Two electrons in LiH₂³⁺, with neighbouring nuclei 0.6 bohr apart

Nuclei of charges 3, 1 and 1 are fixed with the last two 0.6 bohr from the first, at a right angle. In atomic units and in the continuum, an electron has h = −∇²/2 − Σ Zₖ/rₖ. Bound the lowest level E of H = h₁ + h₂ + 1/r₁₂.

Final and intermediate bounds are rounded outwards (lower ones down, upper ones up). Gaps come from the printed bounds.

1. The united atom. Sharing the kinetic energy and the repulsion as 3/5, 1/5, 1/5 makes H an average of ions of charge 5. Their bare ground state has ⟨r₁₂⟩ = 7/16, so Bazley's projection gives E ≥ −25 + min(16/7, 75/8) = −159/7 ≥ −22.72.

2. The two lowest levels e₁ and e₂ of h. With K = (κ² − ∇²)/2, each 1/rₖ is K/κ on e^(−κrₖ) and at most K/(2κ) on its K-orthogonal complement (Coulomb Sturmians). In K's inner product their normalized overlap is S = (1 + κd)e^(−κd) at distance d. So h's nth level is at least −κ²/2 if Σ Zₖ + λₙ ≤ 2κ, where λₙ is the nth largest eigenvalue of SₖₗZₗ.
At κ = 4.13, S is at most 0.2919 (d = 0.6) and 0.1355 (d = 0.6√2), and λ₁ is at most the largest row sum with the weights 1, 0.42, 0.42:
nucleus 1: 3 + 0.84·0.2919 ≤ 3.246
nuclei 2 and 3: 1 + (3·0.2919 + 0.42·0.1355)/0.42 ≤ 3.221
As 5 + 3.246 ≤ 2·4.13, e₁ ≥ −4.13²/2 ≥ −8.53.
At κ = 3.13, S, rounded up by less than 0.001, is 0.441 and 0.257, and by interlacing λ₂ is at most the largest absolute row sum after removing nucleus 1:
nuclei 2 and 3: 1 + 0.257 = 1.257
As 5 + 1.257 ≤ 2·3.13, e₂ ≥ −4.90. Without repulsion, E ≥ −2·8.53 = −17.06.

3. Projecting on the unknown orbital. With Δ = e₂ − e₁, the dipole sum rule limits each coordinate's variance in h's ground state to 1/(2Δ), so ⟨r₁₂⟩ ≤ √(3/Δ) for two electrons in it. Bazley's bound 2e₁ + min(√(Δ/3), Δ) rises with both levels, so their lower bounds may stand in.
E ≥ −2·8.53 + min(√(3.63/3), 3.63) = −15.96.

4. A trial state. Put both electrons in e^(−s) at nucleus 1, with s = 3r. Its kinetic energy is (1/2)·3², its self-repulsion is (5/8)·3, and its potential is 3·v(s), with v = 1/s − (1/s + 1)e^(−2s).
Charge 3 at the centre: v = 1.
Charge 2 at distance 0.6: s = 1.8 and v ≥ 0.51305.
So E ≤ 3² − 6·(3 + 2·0.51305) + (5/8)·3 ≤ −13.28.

Result: −15.96 ≤ E ≤ −13.28. Relative to the trial state's total binding, 13.28, the gaps are 71.1% (united atom), 28.5% (no repulsion) and 20.2% (sum rule). A Gaussian basis gives e₁ ≈ −7.76 and e₂ ≈ −3.18 (uncertified), with which step 3 would give −14.28.

Second case. Nuclei of charges 3, 1 and 1 are fixed with the last two 1.1 bohr from the first, at a right angle.

1. The united atom. As in the last case.

2. The two lowest levels e₁ and e₂ of h.
At κ = 4.01, S is at most 0.0658 (d = 1.1) and 0.0142 (d = 1.1√2), and λ₁ is at most the largest row sum with the weights 1, 0.099, 0.099:
nucleus 1: 3 + 0.198·0.0658 ≤ 3.014
nuclei 2 and 3: 1 + (3·0.0658 + 0.099·0.0142)/0.099 ≤ 3.009
As 5 + 3.014 ≤ 2·4.01, e₁ ≥ −4.01²/2 ≥ −8.05.
At κ = 3.03, S, rounded up by less than 0.001, is 0.155 and 0.052, and by interlacing λ₂ is at most the largest absolute row sum after removing nucleus 1:
nuclei 2 and 3: 1 + 0.052 = 1.052
As 5 + 1.052 ≤ 2·3.03, e₂ ≥ −4.60. Without repulsion, E ≥ −2·8.05 = −16.1.

3. Projecting on the unknown orbital.
E ≥ −2·8.05 + min(√(3.45/3), 3.45) ≥ −15.03.

4. A trial state. Put both electrons in e^(−s) at nucleus 1, with s = 2.7r. Its kinetic energy is (1/2)·2.7², its self-repulsion is (5/8)·2.7, and its potential is 2.7·v(s), with v = 1/s − (1/s + 1)e^(−2s).
Charge 3 at the centre: v = 1.
Charge 2 at distance 1.1: s = 2.97 and v ≥ 0.33318.
So E ≤ 2.7² − 5.4·(3 + 2·0.33318) + (5/8)·2.7 ≤ −10.82.

Result: −15.03 ≤ E ≤ −10.82. Relative to the trial state's total binding, 10.82, the gaps are 110% (united atom), 48.8% (no repulsion) and 38.9% (sum rule). A Gaussian basis gives e₁ ≈ −6.35 and e₂ ≈ −3.02 (uncertified), with which step 3 would give −11.65.

Third case. Nuclei of charges 3, 1 and 1 are fixed with the last two 1.4 bohr from the first, at a right angle.

1. The united atom. As in the last case.

2. The two lowest levels e₁ and e₂ of h.
At κ = 4.01, S is at most 0.0242 (d = 1.4) and 0.0032 (d = 1.4√2), and λ₁ is at most the largest row sum with the weights 1, 0.036, 0.036:
nucleus 1: 3 + 0.072·0.0242 ≤ 3.002
nuclei 2 and 3: 1 + (3·0.0242 + 0.036·0.0032)/0.036 ≤ 3.020
As 5 + 3.020 ≤ 2·4.01, e₁ ≥ −4.01²/2 ≥ −8.05.
At κ = 3.01, S, rounded up by less than 0.001, is 0.078 and 0.018, and by interlacing λ₂ is at most the largest absolute row sum after removing nucleus 1:
nuclei 2 and 3: 1 + 0.018 = 1.018
As 5 + 1.018 ≤ 2·3.01, e₂ ≥ −4.54. Without repulsion, E ≥ −2·8.05 = −16.1.

3. Projecting on the unknown orbital.
E ≥ −2·8.05 + min(√(3.51/3), 3.51) ≥ −15.02.

4. A trial state. Put both electrons in e^(−s) at nucleus 1, with s = 2.7r. Its kinetic energy is (1/2)·2.7², its self-repulsion is (5/8)·2.7, and its potential is 2.7·v(s), with v = 1/s − (1/s + 1)e^(−2s).
Charge 3 at the centre: v = 1.
Charge 2 at distance 1.4: s = 3.78 and v ≥ 0.26389.
So E ≤ 2.7² − 5.4·(3 + 2·0.26389) + (5/8)·2.7 ≤ −10.07.

Result: −15.02 ≤ E ≤ −10.07. Relative to the trial state's total binding, 10.07, the gaps are 126% (united atom), 59.9% (no repulsion) and 49.2% (sum rule). A Gaussian basis gives e₁ ≈ −5.94 and e₂ ≈ −2.85 (uncertified), with which step 3 would give −10.87.